The dipole moment μ_z of O₂NH from density matrices under an energy cap

O₂NH is planar (yz), with N–H in that order along the twofold axis z. It has N–O = 1.21 Å, N–H = 1.05 Å and ∠ONH = 116°. Ĥ is the Coulomb Hamiltonian of 8 electrons (16 more are frozen) in 8 orbitals: 1b₁² 4b₂² 6a₁² 1a₂² of Hartree–Fock (RHF) in cc-pVDZ, and the 4 virtual combinations closest to the STO-3G space. Its rounded integrals define a finite-basis problem, not the continuum one. Energies are in mEh, with totals counted from E(RHF) = −204.636 Eh. The Fock levels are 1b₁ −728 (54% on N), 4b₂ −518 (100% on O), 6a₁ −511 (86% on O), 1a₂ −463 (100% on O), 2b₁ 139 (54% on O), 7a₁ 431 (57% on H), 8a₁ 639 (50% on O) and 5b₂ 782 (51% on O). Percentages are uncertified weights of orbitals on sets of like atoms and, below, of vectors in excitations i → a of the RHF determinant (only the largest are listed).

ψ is the lowest of 468 ¹A₁ states (in C₂v), and A is the dipole moment μ_z, Σqz over all charges q, about the centre of nuclear charge (in D). Operators are projected on these states. Enclose ⟨A⟩ in ψ by semidefinite programs over the 319 elements of the one- and two-electron density matrices, given the electron number N, the spin S and an upper bound U on the energy. Bounds are rounded outwards. Widths are taken from the printed bounds; other table entries, intermediate steps and diagnostics use unrounded values.

The one-electron matrix of A has the rounded eigenvalues −5.9, −1.5, −0.67, 0.49, 0.78, 0.81, 0.95, 1.09, and the frozen electrons add −0.21. Filling the unrounded ones from either end with 4 pairs gives A₋ = −15.4 ≤ A ≤ A₊ = 7.1. Shell by shell, RHF gives −0.2122 (frozen electrons) − 2×0.2501 (1b₁) + 2×0.7628 (4b₂) + 2×0.2047 (6a₁) + 2×0.9472 (1a₂) ≈ 3.117. Every state has ⟨O†O⟩ ≥ 0 for O ~ aa (D), a†a† (Q) and a†a (G), and ⟨O†O + OO†⟩ ≥ 0 for aaa (T1) and a†aa (T2). For O ~ a†a that keep its spin and spatial symmetry, the eigenstate ψ also obeys 5 Brillouin equations ⟨[Ĥ, O]⟩ = 0 (B) and, being the lowest, stability, ⟨[O†, [Ĥ, O]]⟩ ≥ 0 (St). So ⟨A⟩ lies between the extremes of A over all density matrices that pass these tests and have ⟨Ĥ⟩ ≤ U; no gap is needed. With U = −70.95, from full CI, verified dual solutions give these intervals, whose widths are in units of 0.346, the distance from RHF's 3.117 to the uncertified true 2.771:
conditions | largest block | seconds | energy ≥ | ⟨A⟩ | width
D and occupations ≤ 2 | 13 | 0.45 | −4405 | [−11.5, 7.1] | 54
DQ | 13 | 0.61 | −583 | [−7.1, 5.1] | 35
DQG | 18 | 1.4 | −82 | [1.8, 3.5] | 4.9
DQG + B | 18 | 1.6 | −82 | [2.34, 2.99] | 1.9
DQG + T1 + T2 | 132 | 33 | −71.43 | [2.60, 2.93] | 0.95
DQG + T1 + T2 + B | 132 | 31 | −71.43 | [2.70, 2.83] | 0.38

B removes 62% of the DQG width. It cannot raise the energy bound, since the relaxed set is closed under orbital rotations. T1 and T2 take the distance from that bound to U from 11.05 to 0.48, for which a square-root law predicts a width of 1.7×√(0.48/11.05) ≈ 0.35; it is 0.33. Keeping occupations between 0 and 2, DQG + B gives [2.20, 3.02] without D, [2.0, 3.1] without Q and [−6.6, 4.0] without G.

On states of this N and S, with the squares O†O sorted by O's spin, the DQG certificates read, with rounded multipliers, A − 1.8 ⪰ 0.0420(U − Ĥ) + squares, whose mean in ψ includes 57% from singlet G, 14% from triplet G and 12% from singlet Q; and 3.5 − A ⪰ 0.0337(U − Ĥ) + squares, whose mean in ψ includes 43% from singlet G, 21% from triplet G and 19% from singlet D. DQG's extreme one-electron density matrices (uncertified) differ most in:
element | of A | at the minimum | in ψ | at the maximum
6a₁–7a₁ | 1.73 | −0.143 | 0.001 | 0.119
1b₁–2b₁ | 1.3 | −0.137 | −0.074 | 0.017
6a₁–8a₁ | 0.48 | −0.092 | −0.057 | −0.024
2b₁ | −0.17 | 0.142 | 0.107 | 0.092
The minimum has |⟨[Ĥ, O]⟩| = 200 for the rotation of 6a₁ into 7a₁, and a violated doublet T2 condition, led by a†(1b₁) a(1b₁) a(2b₁). The maximum has |⟨[Ĥ, O]⟩| = 170 for the rotation of 6a₁ into 7a₁, and a violated doublet T2 condition, led by a†(1b₁) a(1a₂) a(2b₁).

Looser caps give these intervals, beside the extremes over genuine states under the same cap:
cap U | all ¹A₁ states (uncertified) | DQG | DQG + B | DQG + B + St
none | – | [−15.4, 7.1] | [−14.5, 5.7] | [−10.6, 4.3]
0 (RHF) | [0.5, 4.5] | [0.2, 4.6] | [1.3, 3.4] | [1.3, 3.3]
−67.3 (CISD) | [2.30, 3.21] | [1.7, 3.6] | [2.26, 3.03] | [2.26, 3.03]
−70.95 (full CI) | [2.760, 2.781] | [1.8, 3.5] | [2.34, 2.99] | [2.34, 2.99]

Under the RHF cap, DQG + B gives a narrower interval than perfect knowledge of which density matrices belong to states would. With no cap, B and St leave 66% of DQG's interval, and B alone 90%. The RHF value, 3.117, is first excluded by DQG + B, and DQG + T1 + T2 + B proves that correlation in this space lowers ⟨A⟩ by 0.28 to 0.42 D. ⟨A⟩ is positive, as DQG is the first to prove.